Two-electron density-matrix bounds for phenylacetylene (C₈H₆), (10e, 10o)

The model geometry is planar C2v, with these bond lengths in Å: C1–C2 1.20; C2–C3 1.42; C3–C4, C3–C8 1.39; C4–C5, C7–C8 1.38; C5–C6, C6–C7 1.39; C1–H1 1.05; C4–H2, C8–H6 1.08; C5–H3, C7–H5 1.08; C6–H4 1.08. Angles: C2–C1–H1 180°, C1–C2–C3 180°, C8–C3–C4 120°, C5–C4–C3 120°, H2–C4–C3 119°, H3–C5–C4 120°. H is the Coulomb Hamiltonian of 10 electrons in the 10 natural orbitals of a ¹A₁ CASSCF/6-31G solution, with 22 inner orbitals (13 a₁, 1 a₂, 2 b₁, 6 b₂) kept full. This finite model is defined by its integrals in double precision, and its lower bounds say nothing about the continuum.

Orbitals (C2v labels; main atomic weights):
1 (a₁): σ(C3–C4, C3–C8); C4/C8 2p 29%, C4/C8 2s 23%, C3 2s 21%
2 (b₂): σ(C–C, C–H); C3 2p 29%, C4/C8 2p 26%, C4/C8 2s 24%
3 (a₁): σ(C–C, C–H); C4/C8 2p 52%, H2/H6 1s 31%
4 (b₂): σ(C–C, C–H); C4/C8 2p 52%, H2/H6 1s 26%
5 (b₁): π(C3–C4, C3–C8); C3 2p 51%, C4/C8 2p 40%
6 (b₁): π*(C3–C4, C3–C8); C3 2p 45%, C4/C8 2p 41%
7 (a₁): σ*(C–C, C–H); H2/H6 1s 39%, C4/C8 2s 31%
8 (b₂): σ*(C4–H2, C8–H6); H2/H6 1s 50%, C4/C8 2p 24%
9 (b₂): σ*(C3–C4, C3–C8); C3 2p 41%, C4/C8 2p 38%
10 (a₁): σ*(C–C, C–H); C4/C8 2p 42%, C3 2s 29%

The determinant Φ with occupations |2222200000⟩ lies at −306.2722 hartree. E is H's lowest singlet eigenvalue, in millihartree (mEh) from there, and −E will be called the correlation energy. How closely does each positivity condition bound E, and what does it forbid?

Energy bounds are rounded outwards (lower ones down, upper ones up). The gaps and percentages that follow come from the printed numbers, and are rounded down where marked ≥.

⟨H⟩ is linear in the one- and two-electron density matrices (the moments), so its minimum under conditions that every state obeys is a lower bound, here certified in interval arithmetic. The minimizing moments are called the optimum. With annihilators a, occupations n = a†a and their total N, ⟨B†B⟩ ≥ 0 for any linear combination B of monomials aa (D), a†a† (Q) or a†a (G). For aaa (T1) or a†aa (T2), the three-electron terms cancel in ⟨B†B + BB†⟩ ≥ 0. The moments are spin-invariant, and obey the sum rules ⟨X(N − 10)⟩ = ⟨XS_z⟩ = 0 for X = 1 or a†a. So the 10 electrons form 15 singlet and 30 triplet pairs, as do the 10 holes. The 806 distinct moments fill blocks of these sizes.
operators | A₁ | A₂ | B₁ | B₂
D, Q, spin 0 | 23 | 8 | 8 | 16
D, Q, spin 1 | 13 | 8 | 8 | 16
G, spin 0 | 36 | 16 | 16 | 32
G, spin 1 | 36 | 16 | 16 | 32
T1, spin 1/2 | 100 | 64 | 66 | 100
T1, spin 3/2 | 32 | 32 | 24 | 32
T2, spin 1/2 | 304 | 192 | 200 | 304
T2, spin 3/2 | 132 | 96 | 90 | 132

H couples Φ by V = 107 mEh to a function with occupations |2222020000⟩ that lies Δ = 889 above it, so those two alone reach about Δ/2 − √(V² + Δ²/4) = −13. Full CI (5,068 ¹A₁ functions) gives a state Ψ with the leading weights |2222200000⟩ 0.951, |2222020000⟩ 0.0096, |2221110010⟩ 0.0033, |2211201100⟩ 0.0025, |1222110001⟩ 0.0019, |2112201100⟩ 0.0019 and occupations 1.986, 1.985, 1.981, 1.979, 1.968, 0.032, 0.019, 0.018, 0.016, 0.016. Ψ proves E ≤ −94.893 and is numerically exact, so a lower bound's gap to that is its own slack. Among cheaper upper bounds, CISD (111 functions) gives −90.8, CISDT (555 functions) gives −91.2 and CISDTQ (1,745 functions) gives −94.816.

In the ladder, Pauli caps each spin orbital at one electron. An eigenvalue is the least value of a condition's mean square over B with coefficients of norm 1, and the last column has those below −10⁻⁵ of the next two conditions, at each optimum.
conditions | E ≥ | gap | gap over −E | seconds | eigenvalues
D | −7794 | 7699.107 | 8113% | 0.8 | Q −3.8, G −19
D+Pauli | −5322 | 5227.107 | 5508% | 0.6 | Q −1.0, G −7.7
DQ | −1472 | 1377.107 | 1451% | 0.5 | G −4.0, T1 −0.50
DG | −108.14 | 13.247 | 14% | 0.9 | Q −0.026, T1 −0.025
DQG | −103.96 | 9.067 | 9.6% | 0.8 | T1 −0.0040, T2 −0.0091
DQG+T1 | −97.67 | 2.777 | 2.9% | 2.0 | T2 −0.0020
DQG+T2 | −95.120 | 0.227 | 0.24% | 13 | –
DQG+T1+T2 | −95.120 | 0.227 | 0.24% | 17 | –

D alone lets orbital 2 [σ(C–C, C–H)] hold 4.60 electrons, and Pauli closes 32% of the D gap.

The D+Pauli optimum violates Q, for example on orbitals 2, 3 [σ(C–C, C–H)]. For B = a†₂↑a†₃↑, B†B = (1−n₂↑)(1−n₃↑) = 1 − n₂↑ − n₃↑ + n₂↑n₃↑ has the rounded mean 0.000 in Ψ, but −0.877 in that optimum. In all, Q closes 74% of the D+Pauli gap. Imposing this inequality alone gives E ≥ −5265, or 1.5% of the gain from Q. All of Q on these 2 orbitals gives E ≥ −5250, or 1.9% of that gain.

The DQ optimum violates G, for example on orbitals 5 [π(C3–C4, C3–C8)] and 6 [π*(C3–C4, C3–C8)]. Take B₁ = a†₆↑a₅↓ and B₂ = a†₅↑a₆↓.
rounded mean of | Ψ | DQ
B₁†B₁ = n₅↓(1−n₆↑) = n₅↓ − n₅↓n₆↑ | 0.979 | −0.545
B₂†B₂ = (1−n₅↑)n₆↓ = n₆↓ − n₅↑n₆↓ | 0.011 | −0.545
B₁†B₂ = a†₅↓a₆↑a†₅↑a₆↓ = −a†₅↑a†₅↓a₆↓a₆↑ | 0.099 | 1.455
The last column's −0.545 for B₁ is already impossible, and the cross term makes it worse. For B = B₁ − B₂, ⟨B†B⟩ = −0.545 − 0.545 − 2×1.455 = −4.000, against 0.792 in Ψ. In all, G closes 99.3% of the DQ gap. Imposing this 2×2 block alone gives E ≥ −1301, or 12% of the gain from G. All of G on these 2 orbitals gives E ≥ −1219, or 18% of that gain.

The DG optimum violates Q, for example on orbitals 1 [σ(C3–C4, C3–C8)], 5 [π(C3–C4, C3–C8)] and 6 [π*(C3–C4, C3–C8)]. Take B₁ = a†₆↑a†₆↓, B₂ = a†₅↑a†₅↓ and B₃ = a†₁↑a†₁↓.
rounded mean of | Ψ | DG
B₁†B₁ = (1−n₆↑)(1−n₆↓) = 1 − n₆↑ − n₆↓ + n₆↑n₆↓ | 0.978 | 0.978
B₂†B₂ = (1−n₅↑)(1−n₅↓) = 1 − n₅↑ − n₅↓ + n₅↑n₅↓ | 0.010 | 0.012
B₃†B₃ = (1−n₁↑)(1−n₁↓) = 1 − n₁↑ − n₁↓ + n₁↑n₁↓ | 0.002 | 0.001
B₁†B₂ = a₆↓a₆↑a†₅↑a†₅↓ = a†₅↑a†₅↓a₆↓a₆↑ | −0.099 | −0.107
B₁†B₃ = a₆↓a₆↑a†₁↑a†₁↓ = a†₁↑a†₁↓a₆↓a₆↑ | −0.011 | −0.034
B₂†B₃ = a₅↓a₅↑a†₁↑a†₁↓ = a†₁↑a†₁↓a₅↓a₅↑ | 0.002 | −0.003
For B = B₁ + 5B₂ + 5B₃, the last column gives ⟨B†B⟩ = 0.978 + 25×0.012 + 25×0.001 − 10×0.107 − 10×0.034 − 50×0.003 = −0.257, against 0.278 in Ψ. In all, Q closes 32% of the DG gap. Imposing this 3×3 block alone gives E ≥ −108.07, or 1.7% of the gain from Q. All of Q on these 3 orbitals gives E ≥ −108.07, or 1.7% of that gain.

The DQG optimum violates T1, for example on orbitals 3 [σ(C–C, C–H)], 5 [π(C3–C4, C3–C8)] and 6 [π*(C3–C4, C3–C8)]. Take B₁ = a₆↑a₃↓a₃↑ and B₂ = a₆↑a₅↓a₅↑ (braces are anticommutators).
rounded mean of | Ψ | DQG
{B₁†, B₁} = n₃↑n₃↓n₆↑ + (1−n₃↑)(1−n₃↓)(1−n₆↑) = 1 − n₃↑ − n₃↓ − n₆↑ + n₃↑n₃↓ + n₃↑n₆↑ + n₃↓n₆↑ | 0.0176 | 0.0160
{B₂†, B₂} = n₅↑n₅↓n₆↑ + (1−n₅↑)(1−n₅↓)(1−n₆↑) | 0.0005 | 0.0000
{B₁†, B₂} = [n₆↑ + (1−n₆↑)]a†₃↑a†₃↓a₅↓a₅↑ = a†₃↑a†₃↓a₅↓a₅↑ | 0.0012 | 0.0039
In the last column B₂ has a mean square of about zero, which by Cauchy–Schwarz leaves no room for such a cross term. For B = B₁ − 3B₂, ⟨B†B + BB†⟩ = 0.0160 + 9×0.0000 − 6×0.0039 = −0.0074, against 0.0149 in Ψ. In all, T1 closes 69% of the DQG gap. Imposing this 2×2 block alone gains next to nothing. All of T1 on these 3 orbitals gives E ≥ −103.94, or 0.3% of the gain from T1.

The DQG optimum violates T2, for example on orbitals 1 [σ(C3–C4, C3–C8)], 5 [π(C3–C4, C3–C8)], 6 [π*(C3–C4, C3–C8)] and 7 [σ*(C–C, C–H)]. Take B₁ = a†₁↓a₅↓a₅↑ and B₂ = a†₇↑a₆↑a₅↑.
rounded mean of | Ψ | DQG
{B₁†, B₁} = (1−n₁↓)n₅↑n₅↓ + n₁↓(1−n₅↑)(1−n₅↓) = n₁↓ − n₁↓n₅↑ − n₁↓n₅↓ + n₅↑n₅↓ | 0.0153 | 0.0154
{B₂†, B₂} = n₅↑n₆↑(1−n₇↑) + (1−n₅↑)(1−n₆↑)n₇↑ | 0.0013 | 0.0005
{B₁†, B₂} = [n₅↑ + (1−n₅↑)]a†₅↓a†₇↑a₆↑a₁↓ = a†₅↓a†₇↑a₆↑a₁↓ | −0.0024 | −0.0045
In the last column the cross term's size exceeds the Cauchy–Schwarz limit √(0.0154×0.0005) = 0.0028. For B = B₁ + 3B₂, ⟨B†B + BB†⟩ = 0.0154 + 9×0.0005 − 6×0.0045 = −0.0071, against 0.0126 in Ψ. In all, T2 closes 97% of the DQG gap. Imposing this 2×2 block alone gains next to nothing. All of T2 on these 4 orbitals gives E ≥ −103.90, or 0.7% of the gain from T2.

T2 closes 92% of the DQG+T1 gap. Its eigenvalue −0.0020 at that optimum belongs to B = 0.22 a†₃↓a₄↓a₄↑ − 0.20 a†₇↑a₈↑a₄↑ − 0.18 a†₈↑a₇↑a₄↑ − 0.18 n₈↑a₃↑ − 0.18 a†₇↓a₈↓a₄↑ + …

The optima's moments, here and above, are uncertified. In this selection, n with no arrow counts both spins, and S is an orbital's spin.
rounded mean of | Ψ | DQG+T1+T2 | DQG+T1 | DQG | DQ
n₁ | 1.986 | 1.986 | 1.986 | 1.982 | 1.000
n₂ | 1.985 | 1.985 | 1.985 | 1.982 | 1.000
n₃ | 1.981 | 1.981 | 1.981 | 1.980 | 1.000
n₄ | 1.979 | 1.979 | 1.976 | 1.979 | 1.000
n₅ | 1.968 | 1.968 | 1.967 | 1.963 | 1.000
n₆ | 0.032 | 0.032 | 0.034 | 0.037 | 1.000
n₇ | 0.019 | 0.019 | 0.020 | 0.020 | 1.000
n₈ | 0.018 | 0.018 | 0.018 | 0.019 | 1.000
n₉ | 0.016 | 0.016 | 0.017 | 0.019 | 1.000
n₁₀ | 0.016 | 0.016 | 0.016 | 0.018 | 1.000
a†₆↑a†₆↓a₅↓a₅↑ | −0.099 | −0.099 | −0.100 | −0.101 | −1.455
a†₉↑a†₉↓a₄↓a₄↑ | −0.033 | −0.033 | −0.038 | −0.035 | 0.154
a†₈↑a†₈↓a₃↓a₃↑ | −0.031 | −0.031 | −0.032 | −0.035 | 0.238
S₅·S₆ | −0.006 | −0.006 | −0.006 | −0.006 | 1.433
S₇·S₈ | −0.004 | −0.004 | −0.004 | −0.003 | −0.144

So −95.120 ≤ E ≤ −94.893. CISD provably holds at least 90.8/103.96 ≥ 87.3% of the correlation energy by DQG, and 90.8/95.120 ≥ 95.4% by DQG+T1+T2.